Relaxation rate of a facilitated spin chain with additive rates

In equilibrium the sites of an infinite chain independently hold 0 or 1, with probabilities 1/3 and 2/3. Site i is redrawn at a rate equal to the number of the sets {i − 2, i + 1}, {i − 1, i + 1} and {i + 1, i + 2} that hold only 1's. Bound the generator's gap Δ.

All bounds are rounded outwards (lower ones down, upper ones up). The percentage width comes from the printed bounds, as does the percentage after “at least”, which is rounded down.

Minus the generator is H = Σhᵢ, where hᵢ = g(1 − average over site i), and the rate g depends on the context, which is written with a dot for that site. A site with 11 on its right is always mobile, so that string can spread to free any site, and only constants are invariant.

On 2 free sites (in parentheses) between fixed ones, the slowest blocks of H are
00(00,01,10,11)11: [[2,−2,0,0], [−1,3,0,−2], [0,0,4,−4], [0,−1,−2,3]]/3, characteristic polynomial x(3x − 4)(3x² − 8x + 3), eigenvalues 0, (4 − √7)/3, 4/3, (4 + √7)/3
00(01,10,11)10: [[2,0,−2], [0,2,−2], [−1,−1,2]]/3, eigenvalues 0, 2/3, 4/3
01(00,01,10,11)10 (and 1 more with this spectrum): [[2,−2,0,0], [−1,5,0,−4], [0,0,4,−4], [0,−2,−2,4]]/3, characteristic polynomial x(9x³ − 45x² + 64x − 24), eigenvalues 0, 0.593, 1.61, 2.80
01(00,01,10,11)11: [[4,−4,0,0], [−2,6,0,−4], [0,0,6,−6], [0,−2,−3,5]]/3, characteristic polynomial x(9x³ − 63x² + 130x − 72), eigenvalues 0, 0.886, 2.49, 3.62
10(01,10,11)10: [[4,0,−4], [0,2,−2], [−2,−1,3]]/3, characteristic polynomial x(9x² − 27x + 16), eigenvalues 0, (9 − √17)/6, (9 + √17)/6
11(00,01,10,11)10: [[2,−2,0,0], [−1,7,0,−6], [0,0,4,−4], [0,−3,−2,5]]/3, characteristic polynomial x(3x³ − 18x² + 29x − 12), eigenvalues 0, 0.643, 1.70, 3.65

On 3 free sites, the slowest blocks of H are
00(000,001,010,011,100,101,110,111)11: [[2,−2,0,0,0,0,0,0], [−1,3,0,−2,0,0,0,0], [0,0,4,−4,0,0,0,0], [0,−1,−2,5,0,0,0,−2], [0,0,0,0,4,−4,0,0], [0,0,0,0,−2,6,0,−4], [0,0,0,0,0,0,6,−6], [0,0,0,−1,0,−2,−3,6]]/3, characteristic polynomial x(3x − 4)(243x⁶ − 2592x⁵ + 10341x⁴ − 19224x³ + 16938x² − 6596x + 864), eigenvalues 0, 0.260, 0.595, 0.945, 4/3, …
00(001,010,011,100,101,110,111)10: [[2,0,−2,0,0,0,0], [0,2,−2,0,0,0,0], [−1,−1,4,0,0,0,−2], [0,0,0,2,−2,0,0], [0,0,0,−1,5,0,−4], [0,0,0,0,0,4,−4], [0,0,−1,0,−2,−2,5]]/3, characteristic polynomial x(3x − 2)(243x⁵ − 1782x⁴ + 4671x³ − 5364x² + 2592x − 416), eigenvalues 0, 0.322, 0.627, 2/3, 1.58, …

Upper bounds. A test function Σₓe^(ikx)uₓ gives Δ ≤ f/S, its Dirichlet form over its variance, per site. Below, [w] is 1 where the string w occurs and 0 elsewhere. For u = [000000] at k = 0, f sums probability × rate × |change|² over one direction of each move that contributes: 00000(1→0)11 8/6561 × 1/3 × 1. S is the Fourier sum of the covariances at all distances, and both come from unrounded values. The best few distinct bounds from each length of string, with k the best multiple of π/2 or π/3 for each u:
u | mean | covariance at distance 0, 1, … | k | S | f | Δ ≤
[0] | 1/3 | 2/9 | 0 | 2/9 | 8/27 | 4/3
[00] | 1/9 | 8/81, 2/81 | 0 | 4/27 | 16/243 | 4/9
[10] | 2/9 | 14/81, −4/81 | π | 22/81 | 56/243 | 28/33
[000] | 1/27 | 26/729, 8/729, 2/729 | 0 | 46/729 | 8/729 | 4/23
[100] | 2/27 | 50/729, −4/729, −4/729 | π/2 | 58/729 | 40/729 | 20/29
[0000] | 1/81 | 80/6561, 26/6561, 8/6561, 2/6561 | 0 | 152/6561 | 8/2187 | 3/19
[00000] | 1/243 | 242/59049, 80/59049, 26/59049, 8/59049, … | 0 | 158/19683 | 8/6561 | 12/79
[000000] | 1/729 | 0.00137, 0.000455, 80/531441, 26/531441, … | 0 | 1444/531441 | 8/19683 | 54/361
Optimizing u on 2, 3, 7, 9 sites (2, 4, 64, 256 parameters, 0.4 s) gives Δ ≤ 4/9, 0.171, 0.0954, 0.0850 at k = 0.

Lower bounds. Let εₘ be the least nonzero level of m consecutive terms with the worst fixed boundary. Terms more than 2 apart commute, so their products are ≥ 0, and ‖h‖ ≤ 3. Squaring the block and adding its translates, as Knabe did, then gives Δ ≥ (mεₘ − 2² × 3)/(m − 2), which no length below makes positive. More flexibly, a semidefinite program makes Σᵢⱼhᵢhⱼ/(m − |i − j|) − γΣhᵢ/m + Y⊗1 − 1⊗Y ≥ 0 on the block, where Y acts on the excited states of m − 1 terms, within each class of strings that they connect. Over all translates Y cancels and only distant products are missing, so H² ≥ γH and Δ ≥ γ.
m | largest matrix | εₘ ≥ | that boundary | unknowns in Y | γ | seconds
3 | 8 | 0.2604 | 00…11 | 48 | fails (≈ −0.23) | 0.06
4 | 16 | 0.1809 | 00…11 | 238 | 0.0131 | 0.2
5 | 32 | 0.1425 | 00…11 | 1054 | 0.0498 | 0.9
6 | 64 | 0.1205 | 00…11 | 4437 | 0.0570 | 23
7 | 128 | 0.1068 | 00…11 | – | not run | 0.1
8 | 256 | 0.0976 | 00…11 | – | not run | 0.5

What mattered at m = 5. Each version of that inequality is limited by a worst block state (uncertified), whose products at distance 0, 1, … add up to about the best γ, in units of its energy. With Y = 0 it has 21, 33, 25, 13, 8% of its energy on successive terms, whereas Y forces equal shares.
version | % of its energy in the leading contexts | products by distance | γ
Y = 0 | 00·11: 77, 01·11: 12, 11·11: 5, 10·11: 5, the rest: 1 | 1.273, −0.696, −0.933, 0.102, 0.005 | none
no products beyond distance 2 | 00·11: 70, 11·11: 9, 10·11: 9, 01·11: 6, the rest: 6 | 1.352, −0.932, −0.523 | none
full | 00·11: 82, 10·11: 6, 01·11: 5, 11·11: 4, the rest: 3 | 1.1878, −0.7790, −0.4306, 0.0595, 0.0121 | 0.0498

So 0.0570 ≤ Δ ≤ 0.0850, a width of 33% of the upper bound. The level ε₈ exceeds Δ by at least 14%.